Classical Heisenberg spins on the pyrochlore lattice, with J₁, J₃′ and J₄

The infinite pyrochlore lattice has sites (0,0,0), (1,1,0), (1,0,1), (0,1,1), repeated with periods (2,2,0), (2,0,2) and (0,2,2), with metric R² = x² + y² + z². Each site has a classical unit vector S in three dimensions, and H = Σ J Sᵢ·Sⱼ, counting each pair once, with couplings labelled by symmetry class.

class | R² | example | pairs per site
1 | 2 | (0,0,0) to (1,1,0) | 3
3′ | 8 | (0,0,0) to (2,2,0), a site at its midpoint | 3
4 | 10 | (0,0,0) to (−3,1,0) | 6

Bound the ground-state energy per site, E₀, for (J₁, J₃′, J₄) = (−10, 2, −5), (4, 3, 1), (5, 3, −2) and (−4, 4, −1).

Decimal bounds are rounded outwards (lower ones down, upper ones up). The field that saturates the spins is rounded up, and gaps come from the printed bounds.

The Luttinger–Tisza method relaxes |S| = 1 on every site to ⟨|S|²⟩ = 1 on average. The energy is then a quadratic form in Fourier modes, so E₀ ≥ min λ(k), where λ is the lowest eigenvalue of Λ = ½ Σ J e^(ik·r), summed over the separations r from one sublattice to another. Here k·r = ux + vy + wz, and the sublattices are those of (0,0,0), (0,1,1), (1,0,1) and (1,1,0). The nonzero upper entries are
Λ₁₁ = J₃′(cos(2u+2v) + cos(2u+2w) + cos(2v+2w))
Λ₁₂ = J₁ cos(v+w) + J₄(cos(3v−w) + cos(v−3w))
Λ₁₃ = J₁ cos(u+w) + J₄(cos(3u−w) + cos(u−3w))
Λ₁₄ = J₁ cos(u+v) + J₄(cos(3u−v) + cos(u−3v))
Λ₂₂ = J₃′(cos(2u−2w) + cos(2u−2v) + cos(2v+2w))
Λ₂₃ = J₁ cos(u−v) + J₄(cos(3u+v) + cos(u+3v))
Λ₂₄ = J₁ cos(u−w) + J₄(cos(3u+w) + cos(u+3w))
Λ₃₃ = J₃′(cos(2u+2w) + cos(2u−2v) + cos(2v−2w))
Λ₃₄ = J₁ cos(v−w) + J₄(cos(3v+w) + cos(v+3w))
Λ₄₄ = J₃′(cos(2u+2v) + cos(2u−2w) + cos(2v−2w))

Symmetric points of the zone, with some exact eigenvalues, are:
k₁ = (0°, 0°, 0°): 3J₃′ − J₁ − 2J₄ (×3), 3J₁ + 3J₃′ + 6J₄
k₂ = (90°, 0°, 0°): −J₁ − J₃′ − 2J₄ (×2), J₁ − J₃′ + 2J₄ (×2)
k₃ = (90°, 45°, 0°): −J₁ − J₃′ (×2), J₁ − J₃′ (×2)
k₄ = (45°, 45°, 45°): −3J₃′, 2J₁ + J₃′ − 4J₄, J₃′ + 2J₄ − J₁ (×2)

For (−10, 2, −5), in terms of each class's mean C = ⟨Sᵢ·Sⱼ⟩, the energy per site is E = −30C₁ + 6C₃′ − 30C₄ ≥ −66. A squared sum of the spins a, b, c, … of a cluster is never negative, and averaging it over the cluster's symmetry images constrains these means. Brackets give the classes of its pairs. Elaborate squares can do better than simple ones, but are listed only where they match the best bound from λ.
On the triangle a (3,−1,0), b (0,0,0), c (2,2,0) [bc in class 3′; ab, ac in 4], ⟨|b + c − 2a|²⟩ = 6 + 2C₃′ − 8C₄, so L₁ = 3 + C₃′ − 4C₄ ≥ 0. So E + 54 = 6L₁ + 30(1 − C₁) + 6(1 − C₄) ≥ 0.
In floating point, λ = −54, −22, −12, −6 at the symmetric points. The least found is −54, at k₁.
Collinear spins at azimuth k·r + φ on the site at r (one φ for each sublattice), with k = (0°, 0°, 0°), φ = (0°, 0°, 0°, 0°), all at polar angle 90° (as whenever none is given), have C = (1, 1, 1) and E = −54. So E₀ = −54. Relative to the size of the upper bound, the gaps were 22% (bonds) and 0 (squares).

For (4, 3, 1), E = 12C₁ + 9C₃′ + 6C₄ ≥ −27.
On the straight row a (0,0,0), b (1,1,0), c (2,2,0) [ab, bc in 1; ac in 3′], L₂ = ⟨|a + b + c|²⟩ = 3 + 4C₁ + 2C₃′ ≥ 0.
On the sites of L₁, L₃ = ⟨|a + b + c|²⟩ = 3 + 2C₃′ + 4C₄ ≥ 0. So E + 27/2 = 3L₂ + (3/2)L₃ ≥ 0.
Here λ = 3, −9, −7, −9 at the symmetric points. The least found is −9.0245, at k = (90°, 11.1°, 11.1°). A grid of N steps along each reciprocal period misses at most B(2π/N)²/8, where B sums bounds on Λ's second derivatives in those phases. With B = 81/2, the grids N = 8, 64, 8192 (refined only where needed, in interval arithmetic) have the least λ = −9, −9.0245, −9.0245, and so prove E₀ ≥ −12.2, −9.074, −9.0246, in 5 s. The eigenvector there would need |S|² = (1.99, 1.99, 0.010, 0.010) on the sublattices.
Coplanar spins with k = (90°, 0°, 0°), φ = (0°, 180°, 180°, 0°) have C = (−1/3, −1/3, −1/3) and E = −9. So −9.0246 ≤ E₀ ≤ −9. The gaps were 200% (bonds), 50% (squares) and 0.27% (Luttinger–Tisza). The lower bound used only ⟨|S|²⟩ = 1, so it holds for every mode. The uniform mode has eigenvalue 27, so at magnetization M, E ≥ −9.0246 + 36.0246M², and a field h ≥ 72.05, which adds −hM, saturates the spins.

For (5, 3, −2), E = 15C₁ + 9C₃′ − 12C₄ ≥ −36.
On the regular tetrahedron a (0,0,0), b (1,1,0), c (1,0,1), d (0,1,1) [all pairs in class 1], ⟨|a + b + c + d|²⟩ = 4 + 12C₁, so L₄ = 1 + 3C₁ ≥ 0.
On a (3,−1,0), b (0,0,0), c (1,1,0), d (2,2,0), e (2,0,2) [bc, cd in 1; ae, ce in a further class 2, with R² = 6; ac, de in a further class 3, with R² = 8; bd, be in 3′; ab, ad in 4], ⟨|2b + c + d + e − a|²⟩ = 8 + 6C₁ + 8C₃′ − 6C₄, so L₅ = 4 + 3C₁ + 4C₃′ − 3C₄ ≥ 0.
On the tetrahedron a (0,0,0), b (−3,1,0), c (−3,0,1), d (0,1,1) [ad, bc in 1; ab, ac, bd, cd in 4], ⟨|a − b − c + d|²⟩ = 4 + 4C₁ − 8C₄, so L₆ = 1 + C₁ − 2C₄ ≥ 0. So E + 27/2 = (15/8)L₄ + (9/4)L₅ + (21/8)L₆ ≥ 0.
Here λ = 8, −4, −8, −9 at the symmetric points. The least found is −9, at k₄. With B = 189/4, the grids N = 8, 64, 8192 each have the least λ = −9, and so prove E₀ ≥ −12.7, −9.057, −9.0001, in 1 s.
Coplanar spins with k = (0°, 90°, 45°), φ = (0°, 45°, 135°, −90°) have C = (−1/3, −1/3, 0) and E = −8. Noncoplanar spins, optimized in the 32-site cell with periods (4,4,0), (4,0,4), (0,4,4) (directions not listed), have C = (0, −1, 0) and E = −9. So −9.0001 ≤ E₀ ≤ −9. The gaps were 300% (bonds), 50% (squares) and 0.0011% (Luttinger–Tisza, all from the grid and rounding).

For (−4, 4, −1), E = −12C₁ + 12C₃′ − 6C₄ ≥ −30.
On a (0,0,0), b (1,1,0), c (2,2,0), d (2,−1,1), e (1,0,1), f (0,1,1) [ab, ae, af, bc, be, bf, de, ef in 1; ad, bd, ce, cf in 2; ac, df in 3′; cd in 4], ⟨|a − b + c − d + e − f|²⟩ = 6 − 8C₁ + 4C₃′ − 2C₄, so L₇ = 3 − 4C₁ + 2C₃′ − C₄ ≥ 0. So E + 78/5 = (4/5)L₅ + (18/5)L₇ + (8/5)(1 + C₃′) ≥ 0.
Here λ = −6, −10, −8, −12 at the symmetric points. The least found is −12, at k₄. With B = 99/2, the grids N = 8, 64, 8192 each have the least λ = −12, and so prove E₀ ≥ −15.9, −12.060, −12.0001, in 1 s.
Coplanar spins with k = (0°, 82°, 0°), φ = (0°, 0°, 0°, 0°) have C = (0.426115, −0.307508, 0.244145) and E ≤ −10.2683. Noncoplanar spins, optimized in the 32-site cell with periods (4,4,0), (4,0,4), (0,4,4) (directions not listed), have C = (0, −1, 0) and E = −12. So −12.0001 ≤ E₀ ≤ −12. The gaps were 150% (bonds), 30% (squares) and 0.00083% (Luttinger–Tisza, all from the grid and rounding).